60 electrons with spin and two valleys in a two-dimensional parabolic dot

N = 60 electrons with spin and two valleys have H = Σ½(pᵢ² + rᵢ²) + ΣV(rᵢⱼ) on ℝ², in oscillator units, with V = 10/r for each of 1770 pair distances r. E is the ground-state energy.

Bounds are rounded outwards (lower ones down, upper ones up). Gaps come from the printed numbers.

Filling shells gives 4 × 1 + 8 × 2 + 12 × 3 + 16 × 4 + 20 × 5 = 220 for V = 0, of which 219 is internal. Keeping fractions x of the internal kinetic energy and y of the trap leaves 219√(xy).

Tangent: convexity in r² gives 1/r ≥ 3/(2 × 8.45) − r²/(2 × 8.45³). Over 1770 pairs that uses 60 × 10/8.45³ = 0.994446 of the trap, so E ≥ 1 + 219√0.005554 + 26550/8.45, at least 3159.33.

Pairs: give them 0.8 of the kinetic energy and 0.99 of the trap, as 1.6p²/60 + 0.99r²/120 + 10/r each. Its levels are certified to be at least 1.7981 if even and 1.7985 if odd, and the Young diagram [4¹⁵] allows the most even pairs, (1770 − 330)/2 = 720. So E ≥ 1 + 219√(0.2 × 0.01) + 720 × 1.7981 + 1050 × 1.7985 ≥ 3193.85. Giving them everything, as Hall and Post do, yields 3200.26, which is better.

Onsager: centre a countercharge 60 on the centre of mass, ρ = 0, with surface density ∝ √(11.25² − ρ²). In the plane its potential is at least 45π(1 − ρ²/253.125)/11.25, and its self-energy is 1080π/11.25. Spreading each electron on a sphere of radius 11.25/√180 costs at most √180/11.25. As field energy is positive, ΣV + 0.99290 × ½Σρᵢ² ≥ 10 × (452.389 − 71.554) up to rounding, so E ≥ 1 + 219√0.00710 + 3808.350, at least 3827.80.

From above, take the closed-shell determinant at internal frequency Ω. By relative quanta q, with 1/r in units of √(πΩ/2):
q | pairs | ⟨1/r⟩ | product
0 | 12645/64 | 1 | 197.5781
1 | 825/2 | 1/2 | 206.2500
2 | 2025/8 | 1/2 | 126.5625
3 | 2925/8 | 3/8 | 137.1094
4 | 5625/32 | 3/8 | 65.9180
5 | 825/4 | 5/16 | 64.4531
6 | 315/4 | 5/16 | 24.6094
7 | 525/8 | 35/128 | 17.9443
8 | 945/64 | 35/128 | 4.0375
The sum is 844.4623, so the energy is 1 + 109.5(Ω + 1/Ω) + 10583.7654√Ω, and Ω = 0.08 gives E ≤ 4372.06.

Relative to the shift 4372.06 − 220, the gaps are 29% for the tangent, 28% for pairs and 13% for Onsager, so 3827.80 ≤ E ≤ 4372.06.

For other N:
N | free | tangent point | tangent bound | radius | Onsager | Ω | upper
30 | 80 | 6.75 | 980.04 | 8.95 | 1113.97 | 0.09 | 1352.83
59 | 215 | 8.4 | 3070.81 | 11.2 | 3715.98 | 0.08 | 4249.50
61 | 226 | 8.5 | 3248.85 | 11.3 | 3940.03 | 0.08 | 4496.53
120 | 624 | 10.65 | 10107.87 | 14.15 | 12806.84 | 0.07 | 14047.29